Bounds on the spread of a π₁ hole in 1,4-azaborine

1,4-Azaborine, C₄H₆BN, is the planar ring NH–CH–CH–BH–CH–CH, numbered 1 to 6 in that order. The ring atoms lie on a circle in the yz plane, with z pointing from its centre to N1 and numbers increasing from +z towards +y, and outside bonds are radial. Its bonds, and their symmetric copies, are N1–C2 = 1.36, C2–C3 = 1.37, C3–B4 = 1.53, N–H = 1.01, C–H = 1.09 and B–H = 1.19 Å. Ĥ is the Coulomb Hamiltonian of 6 π electrons (36 more are frozen) in 6 orbitals: π₁² π₂² π₃² of Hartree–Fock (RHF) in cc-pVDZ, and the 3 virtual π combinations closest to the STO-3G space. Its rounded integrals define a finite-basis problem, not the continuum one. Energies are in eV, with totals counted from E(RHF) = −234.116 Eh. The Fock levels are π₁ −15.57 (58% on N1), π₂ −9.53 (28% each on C2 and C6), π₃ −8.73 (27% each on C3 and C5), π₄ 6.03 (44% on B4), π₅ 7.22 (28% each on C3 and C5) and π₆ 12.65 (37% on B4). Percentages are uncertified weights of orbitals on atoms and, below, of vectors in excitations i → a of the RHF determinant (only the largest are listed).

ψ is the lowest of 95 ¹A₁ states (in C₂v). An electron is suddenly removed from π₁. Bound the probability F(t) that the ion is left less than t above ψ, from k Lanczos steps on the normalized hole state. Their diagonal and off-diagonal elements a_k and b_k are fixed by its first 2k energy moments (ψ comes from an untimed, verified diagonalization). Bounds are rounded outwards. Widths are taken from the printed bounds; other table entries, intermediate steps and diagnostics use unrounded values.

The π₁ spin orbital has occupation 0.9911, and its hole spreads over 108 ²B₁ states with mean a₁ = 15.754, against Koopmans' 15.57. The variance, b₁² = 4.014², is 39% π₁ π₃ → π₄, 14% π₁ π₂ → π₅ and 9.8% π₁² → π₄. By Cantelli, F(8) ≤ 4.014²/(4.014² + 7.754²) ≈ 0.212 and F(32) ≥ 16.246²/(4.014² + 16.246²) ≈ 0.942.

With a₂ = 25.803 and b₂ = 7.963, the orthonormal polynomials at t = 20 are p₁ = 4.246/4.014 = 1.0578 and p₂ = (−5.803×1.0578 − 4.014)/7.963 = −1.2749. So a line at 20 can hold at most 1/(1 + 1.0578² + 1.2749²) ≈ 0.268. It does so when the Lanczos matrix is extended to 3×3 with the diagonal element 20 − 7.963×1.0578/(−1.2749) ≈ 26.6, which gives the rounded weights 0.7106 at 13.6, 0.2671 at 20 and 0.0223 at 34.6. By the Chebyshev–Markov–Stieltjes inequalities, its weight below t, without and with that line, encloses the true one: F(20) is in [0.710, 0.978]. No gap is needed.

The chain goes on with (a, b) = (31.3, 11.2), (36.6, 13.0), …, and 32 steps take 2 ms. The table bounds F(t), and its last row the most that any cell of a fine partition of the energy axis can hold:
t | k = 1 | k = 2 | k = 4 | k = 8 | k = 16 | k = 32
8 | [0, 0.212] | [0, 0.052] | [0, 0.006] | [0, 0.002] | [0, 0.001] | [0, 0.001]
12 | [0, 0.534] | [0, 0.321] | [0, 0.151] | [0, 0.112] | [0.002, 0.003] | [0.002, 0.003]
14 | [0, 0.840] | [0, 0.826] | [0.015, 0.787] | [0.057, 0.747] | [0.615, 0.620] | [0.618, 0.619]
16 | [0.003, 1] | [0.204, 0.952] | [0.454, 0.880] | [0.521, 0.844] | [0.618, 0.629] | [0.618, 0.619]
18 | [0.238, 1] | [0.552, 0.966] | [0.629, 0.940] | [0.666, 0.919] | [0.847, 0.881] | [0.874, 0.875]
20 | [0.527, 1] | [0.710, 0.978] | [0.731, 0.969] | [0.773, 0.953] | [0.869, 0.899] | [0.878, 0.883]
24 | [0.808, 1] | [0.834, 0.997] | [0.881, 0.987] | [0.901, 0.980] | [0.923, 0.968] | [0.938, 0.952]
32 | [0.942, 1] | [0.958, 1] | [0.969, 1] | [0.976, 0.999] | [0.980, 0.996] | [0.981, 0.994]
any one line | ≤ 1 | ≤ 0.93 | ≤ 0.78 | ≤ 0.71 | ≤ 0.62 | ≤ 0.62

Diagonalization (uncertified) finds the main lines 0.62 at 13.44 (58% π₁ hole), 0.10 at 16.79 (33% π₂² → π₄), 0.15 at 17.22 (44% π₂ π₃ → π₅) and 0.041 at 21.62 (20% π₃² → π₆). By k = 32, at least 38% of the π₁ hole is provably outside its strongest line.

For each hole, the same bounds on F at a window's two ends bound the weight in it:
hole | occupation | a₁ | b₁ | k | heaviest Ritz line | window | weight in it
π₁ | 0.991 | 15.75 | 4.01 | 32 | 0.616 at 13.44 | 11 to 15 | [0.616, 0.617]
π₂ | 0.971 | 10.14 | 2.61 | 32 | 0.921 at 9.45 | 7 to 11 | [0.920, 0.921]
π₃ | 0.980 | 9.16 | 3.14 | 32 | 0.938 at 8.42 | 6 to 10 | [0.938, 0.939]